Handy–Bessis bounds for the potential 20x⁶ + 8x² on −1 < x < 1

A particle is held in −1 < x < 1 by hard walls, where ψ = 0. It has H = p² + V, with V = 20x⁶ + 8x² and ħ = 2m = 1. Bound the lowest level, E₀.

Bounds, including derived ones, are rounded outwards (lower ones down, upper ones up). Widths and widening factors come from the printed numbers.

The lowest state has no node, so μₜ = ∫xᵗψ dx are the moments of a positive measure. For a test function h, (H − E)h = R with
  R = −h″ + (20x⁶ + 8x² − E)h.
At E = E₀, ∫Rψ dx = −σh(−1) − σh(1), where σ = |ψ′| at x = 1. Taking h = xᵗ for even t gives
  20μₜ₊₆ + 8μₜ₊₂ − Eμₜ − t(t − 1)μₜ₋₂ + 2σ = 0
With μ₀ = 1, in terms of E, μ₂, μ₄ and μ₆,
  σ = 0.5E − 4μ₂ − 10μ₆
  μ₈ = 0.1 − 0.05E + 0.4μ₂ + 0.05Eμ₂ − 0.4μ₄ + μ₆
  μ₁₀ = −0.05E + μ₂ + 0.05Eμ₄ + 0.6μ₆
  μ₁₂ = −0.04 − 0.03E + 0.24μ₂ − 0.02Eμ₂ + 1.66μ₄ + 0.6μ₆ + 0.05Eμ₆
  μ₁₄ = (−10E − E² + 8Eμ₂ + E²μ₂ − 16Eμ₄ + 1424μ₆ + 20Eμ₆)/400

Their Hankel matrix must be positive, also when weighted by 1 − x². For instance,
  μ₄μ₈ − μ₆² = 0.1μ₄ − 0.05Eμ₄ + 0.4μ₂μ₄ + 0.05Eμ₂μ₄ − 0.4μ₄² + μ₄μ₆ − μ₆² ≥ 0
Where that fails, some h has R > 0 and is not negative at a wall, which the integral above forbids at E₀. At E = 1.8,
  h = −x² + 1.06
  h″ = −2
  R = −20x⁸ + 21.2x⁶ − 8x⁴ + 10.28x² + 0.092
R is positive for −1 < x < 1, with minimum 0.092 at x = 0. As h > 0 too, the local energy E + R/h exceeds E, and E₀ > 1.8 (Barta).
At E = 3.6,
  h = −x⁶ + 3.4x⁴ − 5.36x² + 2.97
  h″ = −30x⁴ + 40.8x² − 10.72
  R = −20x¹² + 68x¹⁰ − 115.2x⁸ + 90.2x⁶ − 25.12x⁴ + 2.256x² + 0.028
R is positive for −1 < x < 1, with minimum 0.028 at x = 0. Also h > 0, so E₀ > 3.6.
At E = 4.5,
  h = −x⁴ + 2x² − 0.98
  h″ = −12x² + 4
  R = −20x¹⁰ + 40x⁸ − 27.6x⁶ + 20.5x⁴ − 4.84x² + 0.41
R is positive for −1 < x < 1, with minimum 0.071 at x ≈ ±0.390. Here h(1) = 0.02, and h changes sign at x ≈ ±0.927. Kept only where h < 0, so that hR < 0, the test function is a trial state of energy below E, so E₀ < 4.5.
At E = 3.74,
  h = x⁶ − 3.8x⁴ + 6.1x² − 3.297
  h″ = 30x⁴ − 45.6x² + 12.2
  R = 20x¹² − 76x¹⁰ + 130x⁸ − 100.08x⁶ + 33.012x⁴ − 3.59x² + 0.13078
R is positive for −1 < x < 1, with minimum 0.0087 at x ≈ ±0.281. Here h(1) = 0.003, and h changes sign just inside the walls, so E₀ < 3.74.
The table has the best bounds found as more moments are used, each with an exactly checked h. Diagonalization guides the search for E. The interval's width is relative to the first excitation energy, E₁ − E₀ ≈ 9.28.

moments up to | largest parity block | E₀ | width | seconds
x⁶ | 2 | ≥ −0.1 | — | 0.04
x⁸ | 3 | ≥ 1.9 | — | 0.05
x¹⁰ | 3 | [2.9, 4.3] | 0.15 | 0.05
x¹² | 4 | [3.62, 3.728] | 0.012 | 0.05
x¹⁴ | 4 | [3.63, 3.727] | 0.010 | 0.06
x¹⁶ | 5 | [3.686, 3.702] | 0.0017 | 0.06
x²⁰ | 6 | [3.69267, 3.692810] | 1.5×10⁻⁵ | 0.08
x²⁴ | 7 | [3.6927608, 3.6927634] | 2.8×10⁻⁷ | 0.09

With moments up to x¹²: leaving out the matrix weighted by 1 − x² widens the interval to [2.9, 3.728], by a factor of 7.7.

E₀ is concave in the coefficient of x² in V, with slope ⟨x²⟩. The same method gives E₀ ≥ 3.4775865 at 6 and E₀ ≥ 3.9017912 at 10. The chords to E₀ ≤ 3.6927634 at 8 put ⟨x²⟩ in [0.1045, 0.1076], and diagonalization gives 0.1060.

Let E* be the lowest level for odd states. With test functions x h,
  R = −h″ − 2x⁻¹h′ + (20x⁶ + 8x² − E)h
  20μₜ₊₆ + 8μₜ₊₂ − Eμₜ − t(t + 1)μₜ₋₂ + 2σ = 0
  σ = 0.5E − 4μ₂ − 10μ₆
  μ₈ = 0.3 − 0.05E + 0.4μ₂ + 0.05Eμ₂ − 0.4μ₄ + μ₆
  μ₁₀ = −0.05E + 1.4μ₂ + 0.05Eμ₄ + 0.6μ₆
At E = 12.7,
  h = −x⁶ + 3.3x⁴ − 4.35x² + 2.052
  h′ = −6x⁵ + 13.2x³ − 8.7x
  h″ = −30x⁴ + 39.6x² − 8.7
  R = −20x¹² + 66x¹⁰ − 95x⁸ + 80.14x⁶ − 34.71x⁴ + 5.661x² + 0.0396
R is positive for −1 < x < 1, with minimum 0.016 at x ≈ ±0.683. Also h > 0, so E* > 12.7.
At E = 13.2,
  h = x⁶ − 3.6x⁴ + 4.96x² − 2.358
  h′ = 6x⁵ − 14.4x³ + 9.92x
  h″ = 30x⁴ − 43.2x² + 9.92
  R = 20x¹² − 72x¹⁰ + 107.2x⁸ − 89.16x⁶ + 45.2x⁴ − 12.336x² + 1.3656
R is positive for −1 < x < 1, with minimum 0.028 at x ≈ ±0.577. Here h(1) = 0.002, and h changes sign just inside the walls, so E* < 13.2.
Moments up to x²⁴ put E* in [12.9747691, 12.9747738], and E* − E₀ in [9.2820057, 9.2820130].